The head of the 2 ← 0 band of ¹⁹⁷Au⁸¹Br

For the ¹Σ⁺ state of ¹⁹⁷Au⁸¹Br, let ρ = r/(2.358 Å) > 0 be the scaled bond length and z = 1 − 1/ρ. At rotational quantum number J, in cm⁻¹,

H_J = 0.05286(−d²/dρ² + J(J + 1)/ρ²) + V, V = 298300z² − 475000z³ − 120000z⁴ − 2036000z⁵ + 30000000z⁶.

The constant B = 0.05286 belongs to the reduced mass 57.354 u. V was fitted to CCSD(T)/def2-TZVPP energies from 2.19 to 2.65 Å (rms error 0.7 cm⁻¹ about its unrounded minimum) and made to keep a single well outside that range; the rounded numbers define H_J.

Its eigenvalues are E(v, J), v = 0, 1, …. The R branch has lines R(J) = E(2, J + 1) − E(0, J). Find a J at which they stop rising and turn back, and prove it. All claims are about this model, not about experiment.

Bounds, including derived ones, are rounded outwards (lower ones down, upper ones up). Widths come from the rounded bounds, not all of which are printed.

An uncertified grid solution has rotational constants B₀ = 0.0527731 and B₂ = 0.0524231. With m = J + 1 the lines are then near 498.17 + 0.1051962m − 0.00035m², highest at J ≈ 149.3. The centrifugal term −4Dm³, with D = 0.05286²/298300 = 9.37×10⁻⁹, moves this to 145.8, and the grid's own lines peak at J = 145. A proof needs opposite signs for

R(145) − R(144) = E(2, 146) − E(2, 145) − E(0, 145) + E(0, 144),
R(146) − R(145) = E(2, 147) − E(2, 146) − E(0, 146) + E(0, 145).

Upper bounds alone decide neither. Sharp lower bounds up to v = 2 need a rough one on v = 3. Sturm's theorem gives V ≥ 229000(z − 0.0002)² − 1 on z < 1. This Kratzer potential has the exact levels 229000·0.9998²·(1 − g/n²) − 1, with g = 229000/0.05286 = 4332198.26 and n = v + ½ + √(g + (J + ½)²). Hence E(3, 144) ≥ 1859.3 (n = 2089.903247), E(3, 145) ≥ 1874.4 (n = 2089.972744), E(3, 146) ≥ 1889.6 (n = 2090.042717) and E(3, 147) ≥ 1904.9 (n = 2090.113167).

At J = 146, the 3 functions ρ^(2345.6 + k) exp(−2330ρ), k = 0, 1, 2, have Ritz values θ = 1253.701, 1499.765, 1744.490, rounded up. The residuals (H − θᵢ)φᵢ of the Ritz vectors have the Gram matrix

G ≈ [13.19, −3.615, 0.9095; −3.615, 52.92, −12.68; 0.9095, −12.68, 130.7].

The distances to 1889.6 are d = 635.9, 389.8, 145.1. Lehmann's lower bounds are the eigenvalues of the matrix form of Temple's formula,

θᵢδᵢⱼ − Gᵢⱼ/√(dᵢdⱼ) ≈ [1253.680, 0.007, −0.003; 0.007, 1499.628, 0.053; −0.003, 0.053, 1743.589],

namely E(0, 146) ≥ 1253.680, E(1, 146) ≥ 1499.628 and E(2, 146) ≥ 1743.588.

The table's first two rows take their upper bounds from ρ^2345.6 to ρ^2347.6, times exp(−2330ρ), and each later row adds one power at either end. Widths of enclosures are relative to 2B = 0.10572, the spacing of lines near the band's origin. Bounds that are not printed are kept to 7 decimals. Lehmann's times leave out optimizing the Kratzer potential and the exponents.

lower bounds | width of E(0, 146) | width of E(2, 146) | R(145) − R(144) | R(146) − R(145) | time
Kratzer | 16200% | 68300% | [−90, 90] | [−90, 90] | 200 ms
Lehmann, 3 functions | 20% | 853% | [−1.0, 1.0] | [−1.0, 1.0] | 30 ms
Lehmann, 5 functions | 0.0093% | 840% | [−0.9, 0.9] | [−0.9, 0.9] | 30 ms
Lehmann, 7 functions | 0.00028% | 0.94% | [−0.0008, 0.0013] | [−0.0016, 0.0005] | 40 ms
Lehmann, 9 functions | 9.5×10⁻⁵% | 0.0087% | [0.000213, 0.000231] | [−0.000537, −0.000516] | 40 ms
Lehmann, 11 functions | 9.5×10⁻⁵% | 0.00076% | [0.0002216, 0.0002233] | [−0.0005272, −0.0005255] | 40 ms

Both signs are first decided with 9 functions. The last row gives

J | E(0, J) | E(2, J + 1) | R(J)
144 | [1223.2012365, 1223.2012366] | [1729.1230511, 1729.1230518] | [505.9218145, 505.9218153]
145 | [1238.3906338, 1238.3906339] | [1744.3126708, 1744.3126716] | [505.9220369, 505.9220378]
146 | [1253.6831797, 1253.6831798] | [1759.6046904, 1759.6046911] | [505.9215106, 505.9215114]

So the R branch of ¹⁹⁷Au⁸¹Br turns back at J = 145, about 7.75 cm⁻¹ above the band's origin. The rigid estimate 149.3 is 4 lines too late, and the corrected one, 145.8, is 1 line too late.

Gaps and ratios use the printed bounds unless stated. Intermediate decimals and uncertified values are each rounded from full precision.